Casimir bounds for a Heisenberg magnet on the infinite simple cubic lattice

Site i has spin sᵢ and spin vector Sᵢ (ħ = 1), for which its name also stands. Letters name the sites of a cell, subscripts give the cell's coordinates, and H is the sum of h over all translations. Enclose the ground-state energy per cell, e₀, for
  (a) h = 4a₀₀₀·a₁₀₀ + 4a₀₀₀·a₀₁₀ + a₀₀₀·a₀₀₁, with all spins 1
  (b) h = a₀₀₀·a₁₀₀ + a₀₀₀·a₀₁₀ + 4a₀₀₀·a₀₀₁, with all spins 3/2
  (c) h = a₀₀₀·a₁₀₀ + a₀₀₀·a₀₁₀ + 2a₀₀₀·a₀₀₁, with all spins 3/2

(a) Giving each term its own lowest eigenvalue, e₀ ≥ −18. Larger blocks can do better, and the addition of angular momenta solves some of them. Translates of a term count as the same term.

If the spins of two groups of sites add up to p ≥ q, the scalar product of their spin vectors is at least −q(p + 1). Allowing stars (a site with some of its neighbours), write h as the sum of the left sides in
  (3/2)a₁₁₀·(a₁₀₀ + a₀₁₀ + a₂₁₀ + a₁₂₀) ≥ −(3/2)·1·5 = −15/2
  (1/2)a₁₁₁·(a₁₁₀ + a₁₀₁ + a₀₁₁ + a₂₁₁ + a₁₂₁ + a₁₁₂) ≥ −(1/2)·1·7 = −7/2
The shared terms add up: (3/2)·2 + (1/2)·2 = 4 for a₀₀₀·a₀₁₀, a₀₀₀·a₁₀₀; (1/2)·2 = 1 for a₀₀₀·a₀₀₁. So e₀ ≥ −11. Allowing bipartite blocks (two groups with every bond between them) gains nothing.

For an upper bound, take the state, repeated under the translations (x, y, z) with x + y + z even, with
  a₀₀₀ᶻ = 1, a₁₀₀ᶻ = −1
A bond between separate factors of the state gives ⟨Sᵢᶻ⟩⟨Sⱼᶻ⟩. Two cells give e₀ ≤ [4·(−1) + 4·(−1) − 1 + 4·(−1) + 4·(−1) − 1]/2 = −9.

Hence −11 ≤ e₀ ≤ −9, a gap of 22% of the trial energy's depth below the spectrum's mean (at 0).

(b) Term by term, e₀ ≥ −45/2.

Allowing stars, write h as the sum of the left sides in
  (3/2)a₀₀₁·(a₀₀₀ + a₀₀₂) ≥ −(3/2)·(3/2)·4 = −9
  (1/2)a₁₁₁·(a₁₁₀ + a₁₀₁ + a₀₁₁ + a₂₁₁ + a₁₂₁ + a₁₁₂) ≥ −(1/2)·(3/2)·10 = −15/2
Here (3/2)·2 + (1/2)·2 = 4 for a₀₀₀·a₀₀₁; (1/2)·2 = 1 for a₀₀₀·a₀₁₀, a₀₀₀·a₁₀₀. So e₀ ≥ −33/2 = −16.5. Allowing bipartite blocks gains nothing.

For an upper bound, take the state, repeated under the translations (x, y, z) with x + y + z even, with
  a₀₀₀ᶻ = −3/2, a₁₀₀ᶻ = 3/2
Two cells give e₀ ≤ [(−3/2)·(3/2) + (−3/2)·(3/2) + 4·(−3/2)·(3/2) + (3/2)·(−3/2) + (3/2)·(−3/2) + 4·(3/2)·(−3/2)]/2 = −27/2 = −13.5.

Hence −16.5 ≤ e₀ ≤ −13.5, a gap of 22% of the trial energy's depth below the spectrum's mean (at 0).

(c) Term by term, e₀ ≥ −15.

Allowing stars, write h as the sum of the left sides in
  (1/2)a₀₀₁·(a₀₀₀ + a₀₀₂) ≥ −(1/2)·(3/2)·4 = −3
  (1/2)a₁₁₁·(a₁₁₀ + a₁₀₁ + a₀₁₁ + a₂₁₁ + a₁₂₁ + a₁₁₂) ≥ −15/2
Here (1/2)·2 + (1/2)·2 = 2 for a₀₀₀·a₀₀₁; (1/2)·2 = 1 for a₀₀₀·a₀₁₀, a₀₀₀·a₁₀₀. So e₀ ≥ −21/2 = −10.5. Allowing bipartite blocks gains nothing.

For an upper bound, take the state, repeated under the translations (x, y, z) with x + y + z even, with
  a₀₀₀ᶻ = −3/2, a₁₀₀ᶻ = 3/2
Two cells give e₀ ≤ [(−3/2)·(3/2) + (−3/2)·(3/2) + 2·(−3/2)·(3/2) + (3/2)·(−3/2) + (3/2)·(−3/2) + 2·(3/2)·(−3/2)]/2 = −9.

Hence −10.5 ≤ e₀ ≤ −9, a gap of 17% of the trial energy's depth below the spectrum's mean (at 0).